Casimir bounds for V₁₂ as a trivalent cage of 2 triangles, 4 quadrilaterals and 2 heptagons

Sites 1…6 are V³⁺ (s = 1); sites 7…12 are V⁴⁺ (s = 1/2). H = Σ J Sᵢ·Sⱼ over 18 bonds (model values, cm⁻¹):
J = 200 on 7–8, 7–12, 8–9, 9–10, 9–12, 10–11, 11–12
J = 20 on 1–2, 1–3, 1–11, 2–3, 2–10, 3–4, 4–5, 4–6, 5–6, 5–8, 6–7
Bound E₀, the lowest of its 46,656 energies, by splitting H into solvable pieces.

Bounds are rounded outwards (lower ones down, upper ones up). Gaps, the slack and its shares come from the printed numbers.

If H is a sum of pieces, E₀ is at least the sum of their lowest eigenvalues. S(A) sums the spins on the sites A, so S(A)² = Σ s(s+1) + 2Σ Sᵢ·Sⱼ. Two such spins of sizes a and b, coupled to c (written a ⊗ b → c), have S(A)·S(B) = [c(c+1) − a(a+1) − b(b+1)]/2. Images are under the 4 symmetries generated by (1 2)(5 6)(7 8)(9 12)(10 11) and (1 5)(2 6)(3 4)(7 10)(8 11)(9 12).

Minimizing each bond, E₀ ≥ −7×20×1×(1 + 1) − 4×20×(1/2)×(1 + 1) − 7×200×(1/2)×(1/2 + 1) = −1410. That would need S₃·S(1,2,4) = −3×2 = −6, below its minimum −4.

A star is a site with some of its neighbours. A linear program shares the couplings among stars:
  10 S₃·S(1,2,4) ≥ −10×1×(3 + 1) = −40; likewise S₄·S(3,5,6)
  20 S₇·S(6,8,12) ≥ −20×(1/2)×(2 + 1) = −30; likewise S₈·S(5,7,9), S₁₀·S(2,9,11) and S₁₁·S(1,10,12)
  100 S₉·S(8,10,12) ≥ −100×(1/2)×(3/2 + 1) = −125; likewise S₁₂·S(7,9,11)
  10 S₁·S(2,3) ≥ −10×1×(2 + 1) = −30; likewise S₂·S(1,3), S₅·S(4,6) and S₆·S(4,5)
  80 S₇·S(8,12) ≥ −80×(1/2)×(1 + 1) = −80; likewise S₈·S(7,9), S₁₀·S(9,11) and S₁₁·S(10,12)
Pairs in several pieces get their full J: 2×10 = 20 on 1–2, 1–3, 3–4; 2×80 + 2×20 = 200 on 7–8; 100 + 80 + 20 = 200 on 7–12; 2×100 = 200 on 9–12 (and pairs equivalent by symmetry). So E₀ ≥ −2×40 − 4×30 − 2×125 − 4×30 − 4×80 = −890. No weights do better: ⟨Sᵢ·Sⱼ⟩ = −2 on 1–2, 3–4, 5–6; −1 on 1–3, 2–3, 4–5, 4–6; −0.5 on 1–11, 2–10, 5–8, 6–7, 7–8, 7–12, 8–9, 9–10, 10–11, 11–12; −0.25 on 9–12 obeys all such inequalities at this energy. But it makes S(1,2,3)² = 6 + 2×(−2 − 2×1) = −2, below its minimum 0.

Adding triangles:
  20 S₇·S(6,8,12) ≥ −20×(1/2)×(2 + 1) = −30; likewise S₈·S(5,7,9), S₁₀·S(2,9,11) and S₁₁·S(1,10,12)
  100 S₉·S(8,10,12) ≥ −100×(1/2)×(3/2 + 1) = −125; likewise S₁₂·S(7,9,11)
  10 S(1,2,3)² ≥ 0; likewise S(4,5,6)²
  80 S₇·S(8,12) ≥ −80×(1/2)×(1 + 1) = −80; likewise S₈·S(7,9), S₁₀·S(9,11) and S₁₁·S(10,12)
  20 S₃·S₄ ≥ −20×1×(1 + 1) = −40
Pairs in several pieces get their full J: 2×80 + 2×20 = 200 on 7–8; 100 + 80 + 20 = 200 on 7–12; 2×100 = 200 on 9–12 (and pairs equivalent by symmetry). Subtract the squares' s(s+1) terms, 60×2 = 120. So E₀ ≥ −4×30 − 2×125 − 4×80 − 40 − 120 = −850. Bicliques such as S(1,10)·S(2,11) gain nothing.

S(A)², S(B)² and S(A)·S(B) commute, so mixed pieces are solvable too, bonded or not:
  −7.5 S(1,2,3)·S(4,5,6) + 2.8125 S(1,2,3)² + 2.8125 S(4,5,6)² is least at 3 ⊗ 3 → 6: −7.5×9 + 2.8125×12 + 2.8125×12 = 0
  0.625 S(3,4)·S(1,2,5,6) + 3.75 S(1,2,5,6)² is least at 2 ⊗ 0 → 2: 0.625×0 + 3.75×0 = 0
  13.75 S₃·S(1,2,4) + 3.4375 S(1,2,4)² is least at 1 ⊗ 2 → 1: 13.75×(−3) + 3.4375×6 = −20.625 [2 images]
  20 S₇·S(6,8,12) ≥ −20×(1/2)×(2 + 1) = −30; likewise S₈·S(5,7,9), S₁₀·S(2,9,11) and S₁₁·S(1,10,12)
  80 S(7,8)·S(9,12) + 80 S(7,8)² is least at 1 ⊗ 1 → 0: 80×(−2) + 80×2 = 0 [2 images]
  100 S₉·S(8,10,12) ≥ −100×(1/2)×(3/2 + 1) = −125; likewise S₁₂·S(7,9,11)
  −80 S₇·S₉ ≥ −80×(1/2)×(1/2) = −20; likewise S₈·S₁₂, S₉·S₁₁ and S₁₀·S₁₂
Pairs in several pieces get their full J: 7.5 + 6.875 + 5.625 = 20 on 1–2; 13.75 + 5.625 + 0.625 = 20 on 1–3; 6.875 + 0.625 − 7.5 = 0 on 1–4; 7.5 − 7.5 = 0 on 1–5, 1–6; 2×13.75 − 7.5 = 20 on 3–4; 160 + 2×20 = 200 on 7–8; 80 − 80 = 0 on 7–9; 100 + 80 + 20 = 200 on 7–12; 2×100 = 200 on 9–12 (and pairs equivalent by symmetry). Subtract the squares' s(s+1) terms, 52.5×2 + 320×0.75 = 345. So E₀ ≥ −2×20.625 − 4×30 − 2×125 − 4×20 − 345 = −836.25.

Any state's mean energy bounds E₀ from above. A collinear state with 2, 3, 5, 7, 9, 11 down frustrates 2–3, 4–6 and gives −7×50 − 5×20 − 4×10 + 2×20 = −450. In a coupled state Sᵢ acts as gᵢS(A) (projection theorem), with g = 1 at first. Joining A to B adds the energy K times the product S(A)·S(B), where K = Σ J gᵢgⱼ over the bonds between them:
  Align S(8,12) to 1: g = 1/2.
  Align S(9,11) to 1: g = 1/2.
  S₁ with S₂, 1 ⊗ 1 → 1: product (2 − 2 − 2)/2 = −1, K = 20, energy −20; g scales by 1/2 and 1/2.
  S(9,11) with S₁₀, 1 ⊗ 1/2 → 1/2: product (0.75 − 2 − 0.75)/2 = −1, K = 2×200×(1/2) = 200, energy −200; g scales by (2 − 1)/0.75 = 4/3 and −1/3.
  S₅ with S₆, 1 ⊗ 1 → 1: product (2 − 2 − 2)/2 = −1, K = 20, energy −20; g scales by 1/2 and 1/2.
  S₃ with S(5,6), 1 ⊗ 1 → 2: product (6 − 2 − 2)/2 = 1, K = 0, energy 0; g scales by 1/2 and 1/2.
  S(8,12) with S(9,10,11), 1 ⊗ 1/2 → 1/2: product (0.75 − 2 − 0.75)/2 = −1, K = 3×200×(1/2)×(2/3) = 200, energy −200; g scales by (2 − 1)/0.75 = 4/3 and −1/3.
  S(1,2) with S₄, 1 ⊗ 1 → 2: product (6 − 2 − 2)/2 = 1, K = 0, energy 0; g scales by 1/2 and 1/2.
  S(1,2,4) with S(3,5,6), 2 ⊗ 2 → 0: product (0 − 6 − 6)/2 = −6, K = 4×20×(1/4)×(1/2) + 20×(1/2)×(1/2) = 15, energy −90.
  S₇ with S(8…12), 1/2 ⊗ 1/2 → 0: product (0 − 0.75 − 0.75)/2 = −0.75, K = 2×200×(2/3) = 800/3, energy −200.
So E₀ ≤ −2×20 − 3×200 − 90 = −730, with S = 0.

method | certified E₀ | relative gap to −764.03
18 bonds | ≥ −1410.00 | 85%
+ 48 stars | ≥ −890.00 | 16%
+ 2 triangles | ≥ −850.00 | 11%
+ 4 bicliques | ≥ −850.00 | 11%
16 pieces as above | ≥ −836.25 | 9.5%
best mixed pieces found on pairs, ≤ 6 connected sites, stars or bicliques (<0.1 s) | ≥ −833.48 | 9.1%
SDP, ⟨O†O⟩ ≥ 0 for O linear in the spins (21 moments, <0.1 s) | ≥ −1298.70 | 70%
SDP, O quadratic (512 moments, 0.6 s) | ≥ −769.22 | 0.68%
collinear | ≤ −450.00 | 41%
coupled | ≤ −730.00 | 4.5%
matrix-product state (43 multiplets kept, S = 0, 0.8 s) | ≤ −764.03 | 0

Uncertified ⟨Sᵢ·Sⱼ⟩, averaged over images, in the matrix-product state (coupled state in brackets): −1.003 (−1.000) on 1–2, −0.861 (−0.750) on 1–3, −0.138 (0.000) on 1–11, −1.161 (−1.500) on 3–4, −0.554 (−0.500) on 7–8, −0.395 (−0.417) on 7–12, −0.416 (−0.333) on 9–12. The last split's slack, −764.03 + 836.25 = 72.22, divides among its pieces by how far their means in that state (from unrounded correlations) exceed their minima:
piece | mean | minimum | share with images
20 S₇·S(6,8,12) | −21.74 | −30 | 46%
80 S(7,8)·S(9,12) + 80 S(7,8)² | 4.9 | 0 | 14%
100 S₉·S(8,10,12) | −120.6 | −125 | 12%
−7.5 S(1,2,3)·S(4,5,6) + 2.8125 S(1,2,3)² + 2.8125 S(4,5,6)² | 7.0 | 0 | 10%
−80 S₇·S₉ | −18.34 | −20 | 9%
0.625 S(3,4)·S(1,2,5,6) + 3.75 S(1,2,5,6)² | 5.4 | 0 | 7%
13.75 S₃·S(1,2,4) + 3.4375 S(1,2,4)² | −19.83 | −20.625 | 2%